Certifying the spin gap of a complete bipartite graph of 3 and 4 sites in the Hubbard model

The seven sites have one orbital each, and the 12 bonds are 3–4, 1–4, 1–5, 1–6, 1–7, 2–4, 2–5, 2–6, 2–7, 3–5, 3–6 and 3–7. The Hamiltonian is H = −t Σ hᵢⱼ + Σ εᵢnᵢ + U Σ nᵢ↑nᵢ↓, where hᵢⱼ = Σσ (c†ᵢσ cⱼσ + h.c.) hops along a bond. Here t = 1 and U = 4, so energies are in units of t. The site energy εᵢ is −3 on sites 4, 5, 6 and 7, and 0 elsewhere.

For six electrons in this finite lattice model, E(S) is the lowest energy with total spin S. Which spin lies lowest, and by how much?

Bounds are rounded outwards (lower ones down, upper ones up). Gaps and ratios come from the rounded numbers.

The one-electron levels are −5.2749, −3 (three times), 0 (twice) and 2.2749, so six free electrons leave an open shell, with four in the three orbitals at −3.

S | multiplets | free electrons | E(S) ≤ (numerical eigenvector)
0 | 490 | −22.55 | −17.013
1 | 588 | −22.55 | −17.078
2 | 140 | −19.55 | −16.935
3 | 7 | −14.27 | −14.274

The trial states suggest Δ = E(0) − E(1) ≈ 0.065, but a positive lower bound on Δ needs a lower bound on E(0) above −17.078. We minimize ⟨H⟩ over moments for which ⟨A†B⟩ is a positive semidefinite matrix, and verify the dual solution in interval arithmetic. The sector enters as ⟨A†Z⟩ = 0 for Z = Σnᵢ − 6 and the total Sᶻ − S and S⁺, which annihilate a multiplet's top state. Moments are averaged over the 144 permutations of the sites that preserve H. Rung 0 draws A and B from 1, cᵢσ, nᵢ, nᵢ↑nᵢ↓, cᵢ↑cᵢ↓ and the spins Sᵢ, and each later rung adds a family, all together with adjoints, spin-rotated images and i ↔ j.

rung | added | moments | seconds | E(0) ≥ | E(1) ≥ | Δ ≥ | Δ ≤
0 | – | 23 and 39 | 0.07 | −18.929 | −18.929 | −1.851 | 1.916
1 | nᵢ↓cᵢ↑ on the 7 sites | 30 and 53 | 0.07 | −18.051 | −17.766 | −0.973 | 0.753
2 | Sᶻᵢcⱼ↑ + S⁻ᵢcⱼ↓ on the 12 bonds | 47 and 89 | 0.1 | −17.253 | −17.282 | −0.175 | 0.269
3 | Sᶻᵢcₖ↑ + S⁻ᵢcₖ↓ on the 9 pairs i, k two bonds apart | 65 and 133 | 0.2 | −17.160 | −17.160 | −0.082 | 0.147
4 | nᵢcⱼ↑ on the 12 bonds | 88 and 181 | 0.4 | −17.140 | −17.139 | −0.062 | 0.126
5 | c†ᵢσ cⱼσ′ and cᵢσ cⱼσ′ on the 12 bonds | 95 and 197 | 0.8 | −17.140 | −17.138 | −0.062 | 0.125
6 | c†ⱼ↓cᵢ↑cᵢ↓ on the 12 bonds | 116 and 241 | 1.1 | −17.126 | −17.132 | −0.048 | 0.119

No rung proves Δ > 0: the last leaves 0.113 between the bounds on E(0), which is 1.7 times the expected gap. Here the sectors are small enough for verified Cholesky factorizations of H − E. With the numerical eigenvectors they give −17.0140 ≤ E(0) ≤ −17.0139 and −17.0785 ≤ E(1) ≤ −17.0784, so 0.0644 ≤ Δ ≤ 0.0646. They also give E(S) ≥ −16.9357 for every remaining spin, so the ground state is a triplet. The differences of each rung's two lower bounds, −0.285, 0.029, 0.000, −0.001, −0.002 and 0.006 from rung 1 on, are only estimates, and rungs 1, 4 and 5 have the sign opposite to the trial states'.

Fixing Sᶻ = 0 alone could never prove this order, since the triplet has such a component too. At rung 6 the bound with no condition on the spin is −17.164, against −17.126 for S = 0.

Some uncertified moments at rung 6, beside the symmetry-averaged trial states', are:

moment | S = 0, optimum | S = 0, trial | S = 1, optimum | S = 1, trial
⟨Sᶻ₁⟩ | 0.000 | 0.000 | −0.046 | −0.112
⟨Sᶻ₄⟩ | 0.000 | 0.000 | 0.285 | 0.334
⟨h₁₄⟩ | 0.540 | 0.543 | 0.533 | 0.528
electrons per orbital at −5.2749 | 1.914 | 1.917 | 1.913 | 1.917
electrons per orbital at −3.0000 | 1.170 | 1.300 | 1.050 | 1.000
electrons per orbital at 0.0000 | 0.231 | 0.015 | 0.427 | 0.506
electrons per orbital at 2.2749 | 0.112 | 0.151 | 0.084 | 0.071

For other values of U the first rungs give these lower bounds on Δ.

U | E(1) ≤ | E(0) ≤ | difference | rung 1 | rung 2 | rung 3 | rung 4 | rung 5 | rung 6
−8 | −36.833 | −43.717 | −6.884 | −7.227 | −7.149 | −7.088 | −6.925 | −6.915 | −6.888
−2 | −25.880 | −27.427 | −1.547 | −1.794 | −1.751 | −1.660 | −1.589 | −1.584 | −1.549
1 | −20.986 | −20.994 | −0.008 | −0.142 | −0.042 | −0.023 | −0.016 | −0.016 | −0.010
2 | −19.509 | −19.541 | −0.032 | −0.288 | −0.091 | −0.054 | −0.045 | −0.045 | −0.036
8 | −15.688 | −15.157 | 0.531 | −1.239 | 0.034 | 0.113 | 0.186 | 0.194 | 0.210
16 | −14.529 | −14.111 | 0.418 | −1.828 | −0.411 | −0.270 | −0.196 | −0.184 | −0.173